A particle in a convex heptagon

The vertices are A(0, 0), B(7, 0), C(9, 1), D(10, 2), E(4, 5), F(2, 5) and G(0, 1). Bound the lowest eigenvalue λ of the continuum −∇² with hard walls.

Bounds are rounded outwards (lower ones down, upper ones up), and mean energies are rounded up. Gaps and errors come from the printed bounds.

Each side has a linear function d that vanishes on it, and a point's distance from it is d/|∇d|.

side | function | length | value at (4, 2) | length/distance
AB | d₁ = y | 7 | 2 | 7/2
BC | d₂ = 2y + 7 − x | √5 | 7 | 5/7
CD | d₃ = y + 8 − x | √2 | 6 | 1/3
DE | d₄ = 14 − x − 2y | 3√5 | 6 | 5/2
EF | d₅ = 5 − y | 2 | 3 | 2/3
FG | d₆ = 2x + 1 − y | 2√5 | 7 | 10/7
GA | d₇ = x | 1 | 4 | 1/4

The area is S = 34.5, the perimeter P = 24.831, and the last column adds up to Q = 9.3929. As 5d₁ + 2d₄ + d₆ = 29, the inradius is R ≤ 29/(5 + 2√5 + √5) ≤ 2.477. With j = 2.4048255… the first zero of J₀, the classical inequalities for convex regions give:

name | inequality | bound
Hersch | λ ≥ (π/2R)² | 0.4021
Makai | λ ≥ (πP/4S)² | 0.3195
Faber–Krahn | λ ≥ πj²/S | 0.5266
Pólya–Szegő | λ ≤ j²Q/2S | 0.7873
Pólya | λ ≤ (πP/2S)² | 1.279

Next, |∇ψ|² = (∂yψ)² + (∂xψ)². The longest chords in these directions are 5×(0, 1) (between F and (2, 0)) and (19/2)×(1, 0) (between D and (1/2, 2)). On a chord t×v, the squared derivative along v costs at least π²/t², so λ ≥ π²(1/25 + 4/361) ≥ 0.5041.

Barta's bound is the infimum of −∇²φ/φ for a positive φ. With φ = d₁^0.9 d₃^0.5 d₄ d₆ that ratio is

0.09/d₁² + 0.5/d₃² − 0.9/(d₁d₃) + 3.6/(d₁d₄) + 1.8/(d₁d₆) + 1/(d₃d₄) + 3/(d₃d₆).

Exact Bernstein coefficients on 16 triangles show it to be at least 0.466. At (3.7, 2.6), where d = (2.6, 8.5, 6.9, 5.1, 2.4, 5.8, 3.7), it is 0.4679. This bound is below Faber–Krahn's.

Crouzeix–Raviart elements prove λ₂ ≥ 1.24, so Temple's bound is mean − variance/(1.24 − mean). The trial states are d₁d₂d₃d₄d₅d₆d₇ times a polynomial. The mean energy and variance below belong to the polynomial that is best for Temple, and Rayleigh's upper bound has its own.

degree | terms | mean | variance | Temple | Rayleigh | gap/Rayleigh | time
0 | 1 | 0.7256 | 0.256944 | 0.2260 | 0.7256 | 69% | 7 ms
1 | 3 | 0.7242 | 0.21007 | 0.3169 | 0.7152 | 56% | 8 ms
2 | 6 | 0.6989 | 0.17354 | 0.3781 | 0.6856 | 45% | 9 ms
4 | 15 | 0.7058 | 0.119 | 0.4830 | 0.6775 | 29% | 20 ms
6 | 28 | 0.7002 | 0.0934 | 0.5271 | 0.6750 | 22% | 30 ms
8 | 45 | 0.69785 | 0.0767 | 0.5563 | 0.67410 | 17% | 50 ms

Lehmann–Goerisch with 991 quintic finite-element functions gives 0.6733401 ≤ λ ≤ 0.6733404. Measured from the latter, Temple's error at degree 8 is about 150 times Rayleigh's. At C, with 161.6°, ψ grows as r^1.11, but these polynomials as r².